Casimir bounds for spins 2 and 5/2 on an edge-capped tetrahedron

Sites 1, 5 have spin s = 5/2; sites 2, 3, 4 have spin s = 2. H = Σ J Sᵢ·Sⱼ over 8 bonds:
J = 4 on 2–5
J = 3 on 1–5
J = 2 on 1–2, 1–3, 1–4
J = 1 on 2–3, 2–4, 3–4
Bound E₀, the lowest of its 4500 energies, by splitting H into solvable pieces.

Bounds are rounded outwards (lower ones down, upper ones up). Gaps, the slack and its shares come from the printed numbers.

If H is a sum of pieces, E₀ is at least the sum of their lowest eigenvalues. S(A) sums the spins on the sites A, so S(A)² = Σ s(s+1) + 2Σ Sᵢ·Sⱼ. Two such spins of sizes a and b, coupled to c (written a ⊗ b → c), have S(A)·S(B) = [c(c+1) − a(a+1) − b(b+1)]/2. Images are under (3 4).

Minimizing each bond, E₀ ≥ −3×2×2×(5/2 + 1) − 3×(5/2)×(5/2 + 1) − 3×2×(2 + 1) − 4×2×(5/2 + 1) = −114.25. That would need S₁·S(2,3,4,5) = −3×7 − 8.75 = −29.75, below its minimum −23.75.

A star is a site with some of its neighbours. A linear program shares the couplings among stars:
  1.5 S₁·S(2,3,4,5) ≥ −1.5×(5/2)×(17/2 + 1) = −35.625
  0.5 S₂·S(1,3,4,5) ≥ −0.5×2×(9 + 1) = −10
  0.5 S₃·S(1,2,4) ≥ −0.5×2×(13/2 + 1) = −7.5; likewise S₄·S(1,2,3)
  1.5 S₅·S(1,2) ≥ −1.5×(5/2)×(9/2 + 1) = −20.625
  2 S₂·S₅ ≥ −2×2×(5/2 + 1) = −14
Pairs in several pieces get their full J: 1.5 + 0.5 = 2 on 1–2, 1–3; 2×1.5 = 3 on 1–5; 2×0.5 = 1 on 2–3, 3–4; 2 + 1.5 + 0.5 = 4 on 2–5 (and pairs equivalent by symmetry). So E₀ ≥ −35.625 − 10 − 2×7.5 − 20.625 − 14 = −95.25. No weights do better: ⟨Sᵢ·Sⱼ⟩ = −5 on 1–2, 3–4; −6 on 1–3, 1–4; −6.75 on 1–5; −4 on 2–3, 2–4; −7 on 2–5 obeys all such inequalities at this energy. But it makes S(1,2,3,4)² = 26.75 + 2×(−2×5 − 2×6 − 2×4) = −33.25, below its minimum 0.75.

Adding triangles and tetrahedra:
  S₁·S(3,4,5) ≥ −(5/2)×(13/2 + 1) = −18.75
  0.5 S(1,2,3,4)² ≥ 0.5×(1/2)×(3/2) = 0.375
  0.5 S(1,2,5)² ≥ 0
  S₅·S(1,2) ≥ −(5/2)×(9/2 + 1) = −13.75
  2 S₂·S₅ ≥ −2×2×(5/2 + 1) = −14
Pairs in several pieces get their full J: 2×1 = 2 on 1–2, 1–3; 3×1 = 3 on 1–5; 2 + 2×1 = 4 on 2–5. Subtract the squares' s(s+1) terms, 1.5×8.75 + 2×6 = 25.125. So E₀ ≥ −18.75 + 0.375 − 13.75 − 14 − 25.125 = −71.25. Bicliques such as S(1,2)·S(3,4,5) gain nothing.

S(A)², S(B)² and S(A)·S(B) commute, so mixed pieces are solvable too, bonded or not:
  S(3,4)·S(1,2,5) + 0.2 S(3,4)² + S(1,2,5)² is least at 4 ⊗ 2 → 2: (−10) + 0.2×20 + 6 = 0
  S₁·S(3,4,5) ≥ −(5/2)×(13/2 + 1) = −18.75
  −S₅·S(3,4) + 0.3 S(3,4)² is least at 5/2 ⊗ 4 → 13/2: −10 + 0.3×20 = −4
  2 S₂·S₅ ≥ −2×2×(5/2 + 1) = −14
Pairs in several pieces get their full J: 2×1 = 2 on 1–3; 2 + 1 = 3 on 1–5; 2×2 = 4 on 2–5; 0.6 + 0.4 = 1 on 3–4; 1 − 1 = 0 on 3–5. Subtract the squares' s(s+1) terms, 2×6 + 2×8.75 = 29.5. So E₀ ≥ −18.75 − 4 − 14 − 29.5 = −66.25.

Any state's mean energy bounds E₀ from above. A collinear state with 3, 4, 5 down frustrates 1–2, 3–4 and gives −20 − 18.75 − 2×10 − 2×4 + 4 + 10 = −52.75. In a coupled state Sᵢ acts as gᵢS(A) (projection theorem), with g = 1 at first. Joining A to B adds the energy K times the product S(A)·S(B), where K = Σ J gᵢgⱼ over the bonds between them:
  Align S(1,2) to 9/2: g = 4/9 for s = 2 and 5/9 for s = 5/2, inner bonds 2×5 = 10.
  Align S(3,4,5) to 13/2: g = 4/13 for s = 2 and 5/13 for s = 5/2, inner bonds 1×4 = 4.
  S(1,2) with S(3,4,5), 9/2 ⊗ 13/2 → 2: product (6 − 24.75 − 48.75)/2 = −33.75, K = 2×2×(4/13)×(5/9) + 3×(5/13)×(5/9) + 2×1×(4/13)×(4/9) + 4×(5/13)×(4/9) = 89/39, energy −4005/52.
So E₀ ≤ 10 + 4 − 4005/52 = −3277/52, with S = 2.

method | certified E₀ | relative gap to −64.072
8 bonds | ≥ −114.250 | 78%
+ 31 stars | ≥ −95.250 | 49%
+ 6 triangles and tetrahedra | ≥ −71.250 | 11%
+ 6 bicliques | ≥ −71.250 | 11%
4 pieces as above | ≥ −66.250 | 3.4%
SDP, ⟨O†O⟩ ≥ 0 for O linear in the spins (7 moments, <0.1 s) | ≥ −75.725 | 18%
SDP, O quadratic (41 moments, <0.1 s) | ≥ −64.123 | 0.080%
collinear | ≤ −52.750 | 18%
coupled | ≤ −63.019 | 1.6%
diagonalization (blocks ≤ 85, <0.1 s) | −64.073 to −64.072 | 0

Uncertified ⟨Sᵢ·Sⱼ⟩, averaged over images, in the ground state (coupled state in brackets): 4.86 (5.00) on 1–2, −5.82 (−5.77) on 1–3, −6.93 (−7.21) on 1–5, −4.11 (−4.62) on 2–3, −6.38 (−5.77) on 2–5, 4.00 (4.00) on 3–4. The last split's slack, −64.072 + 66.25 = 2.178, divides among its pieces by how far their means in that state (from unrounded correlations) exceed their minima:
piece | mean | minimum | share with images
2 S₂·S₅ | −12.76 | −14 | 57%
−S₅·S(3,4) + 0.3 S(3,4)² | −3.55 | −4 | 21%
S(3,4)·S(1,2,5) + 0.2 S(3,4)² + S(1,2,5)² | 0.30 | 0 | 14%
S₁·S(3,4,5) | −18.57 | −18.75 | 8%

Diagonalization finds S = 2 for the ground state. It puts other total spins, led by 1, above −61.453, so at least 2.619 higher.